A ferromagnet with one antiferromagnetic bond on a graph of six sites and ten bonds

For spins ½, Dᵢⱼ = 1/4 − Sᵢ·Sⱼ projects a pair on its singlet. Up to which K is the polarized state, of energy 0, a ground state?
  (a) H = 2D₁₂ + D₁₃ + 4D₂₃ + 2D₂₄ + D₂₅ + 4D₃₅ + D₃₆ + 2D₄₅ + 2D₅₆ − K·D₃₄
  (b) H = 2D₁₃ + D₂₃ + 2D₂₄ + 2D₂₅ + 2D₃₄ + D₃₅ + 2D₃₆ + 2D₄₅ + 2D₅₆ − K·D₁₂
  (c) H = D₁₂ + D₁₃ + 4D₂₄ + D₂₅ + D₃₄ + D₃₅ + D₃₆ + 4D₄₅ + D₅₆ − K·D₂₃
  (d) H = D₁₃ + D₂₃ + D₂₄ + D₂₅ + D₃₄ + D₃₅ + D₃₆ + D₄₅ + D₅₆ − K·D₁₂

Bounds are rounded outwards (lower ones down, upper ones up).

(a) By the octopus inequality of Caputo, Liggett and Richthammer, a star of positive couplings obeys Σᵢ JᵢDₖᵢ ≥ Σ JᵢJⱼDᵢⱼ/ΣJ, summed over the pairs of its ends, just as a star of conductances equals a mesh. Remove sites 1, 6, 2 and 5 in turn:
  2D₁₂ + D₁₃ ≥ (2/3)D₂₃, making (14/3)D₂₃
  D₃₆ + 2D₅₆ ≥ (2/3)D₃₅, making (14/3)D₃₅
  (14/3)D₂₃ + 2D₂₄ + D₂₅ ≥ (28/23)D₃₄ + (14/23)D₃₅ + (6/23)D₄₅, making (364/69)D₃₅ and (52/23)D₄₅
  (364/69)D₃₅ + (52/23)D₄₅ ≥ (182/115)D₃₄, making (14/5)D₃₄
So H ≥ (14/5 − K)D₃₄, whatever the number of flipped spins.

One flipped spin with amplitudes cᵢ has 2⟨ψ|Dᵢⱼ|ψ⟩ = (cᵢ − cⱼ)². Take the network's voltages, in reverse order: c₃ = 10, c₄ = 0,
  c₅ = (7c₃ + 3c₄)/10 = 7
  c₂ = (14c₃ + 6c₄ + 3c₅)/23 = 7
  c₆ = (c₃ + 2c₅)/3 = 8
  c₁ = (2c₂ + c₃)/3 = 8
Then 2⟨ψ|H|ψ⟩ = 2·1² + 2² + 4·3² + 2·7² + 4·3² + 2² + 2·7² + 2·1² − 10²K = 280 − 100K. The threshold is exactly K = 14/5 = 2.8.

Subtracting the mean of c leaves this unchanged, and makes the squared norm 326 − 40²/6 = 178/3. At K = 3, then, the ground-state energy is at least 14/5 − 3 = −1/5 = −0.2 and at most (280 − 300)/(2·(178/3)) = −15/89 ≤ −0.1685. Numerically (uncertified) it is −0.170.

(b) Remove sites 6, 4, 5 and 3 in turn:
  2D₃₆ + 2D₅₆ ≥ D₃₅, making 2D₃₅
  2D₂₄ + 2D₃₄ + 2D₄₅ ≥ (2/3)D₂₃ + (2/3)D₂₅ + (2/3)D₃₅, making (5/3)D₂₃, (8/3)D₂₅ and (8/3)D₃₅
  (8/3)D₂₅ + (8/3)D₃₅ ≥ (4/3)D₂₃, making 3D₂₃
  2D₁₃ + 3D₂₃ ≥ (6/5)D₁₂
So H ≥ (6/5 − K)D₁₂.

The voltages are c₁ = 10, c₂ = 0,
  c₃ = (2c₁ + 3c₂)/5 = 4
  c₅ = (c₂ + c₃)/2 = 2
  c₄ = (c₂ + c₃ + c₅)/3 = 2
  c₆ = (c₃ + c₅)/2 = 3
Then 2⟨ψ|H|ψ⟩ = 2·6² + 4² + 2·2² + 2·2² + 2·2² + 2² + 2·1² + 2·1² − 10²K = 120 − 100K. The threshold is exactly K = 6/5 = 1.2.

The squared norm becomes 133 − 21²/6 = 119/2. At K = 2, then, the ground-state energy is at least 6/5 − 2 = −4/5 = −0.8 and at most (120 − 200)/(2·(119/2)) = −80/119 ≤ −0.6722. Numerically it is −0.695.

(c) Remove sites 1, 6, 4 and 5 in turn:
  D₁₂ + D₁₃ ≥ (1/2)D₂₃
  D₃₆ + D₅₆ ≥ (1/2)D₃₅, making (3/2)D₃₅
  4D₂₄ + D₃₄ + 4D₄₅ ≥ (4/9)D₂₃ + (16/9)D₂₅ + (4/9)D₃₅, making (17/18)D₂₃, (25/9)D₂₅ and (35/18)D₃₅
  (25/9)D₂₅ + (35/18)D₃₅ ≥ (175/153)D₂₃, making (71/34)D₂₃
So H ≥ (71/34 − K)D₂₃.

The voltages are c₂ = 34, c₃ = 0,
  c₅ = (10c₂ + 7c₃)/17 = 20
  c₄ = (4c₂ + c₃ + 4c₅)/9 = 24
  c₆ = (c₃ + c₅)/2 = 10
  c₁ = (c₂ + c₃)/2 = 17
Then 2⟨ψ|H|ψ⟩ = 17² + 17² + 4·10² + 14² + 24² + 20² + 10² + 4·4² + 10² − 34²K = 2414 − 1156K. The threshold is exactly K = 71/34 ≈ 2.0882.

The squared norm becomes 2521 − 105²/6 = 1367/2. At K = 3, then, the ground-state energy is at least 71/34 − 3 = −31/34 ≥ −0.9118 and at most (2414 − 3468)/(2·(1367/2)) = −1054/1367 ≤ −0.7710. Numerically it is −0.812.

(d) Remove sites 6, 4, 5 and 3 in turn:
  D₃₆ + D₅₆ ≥ (1/2)D₃₅, making (3/2)D₃₅
  D₂₄ + D₃₄ + D₄₅ ≥ (1/3)D₂₃ + (1/3)D₂₅ + (1/3)D₃₅, making (4/3)D₂₃, (4/3)D₂₅ and (11/6)D₃₅
  (4/3)D₂₅ + (11/6)D₃₅ ≥ (44/57)D₂₃, making (40/19)D₂₃
  D₁₃ + (40/19)D₂₃ ≥ (40/59)D₁₂
So H ≥ (40/59 − K)D₁₂.

The voltages are c₁ = 59, c₂ = 0,
  c₃ = (19c₁ + 40c₂)/59 = 19
  c₅ = (8c₂ + 11c₃)/19 = 11
  c₄ = (c₂ + c₃ + c₅)/3 = 10
  c₆ = (c₃ + c₅)/2 = 15
Then 2⟨ψ|H|ψ⟩ = 40² + 19² + 10² + 11² + 9² + 8² + 4² + 1² + 4² − 59²K = 2360 − 3481K. The threshold is exactly K = 40/59 ≈ 0.6780.

The squared norm becomes 4288 − 114²/6 = 2122. At K = 1, then, the ground-state energy is at least 40/59 − 1 = −19/59 ≥ −0.3221 and at most (2360 − 3481)/(2·2122) = −1121/4244 ≤ −0.2641. Numerically it is −0.272.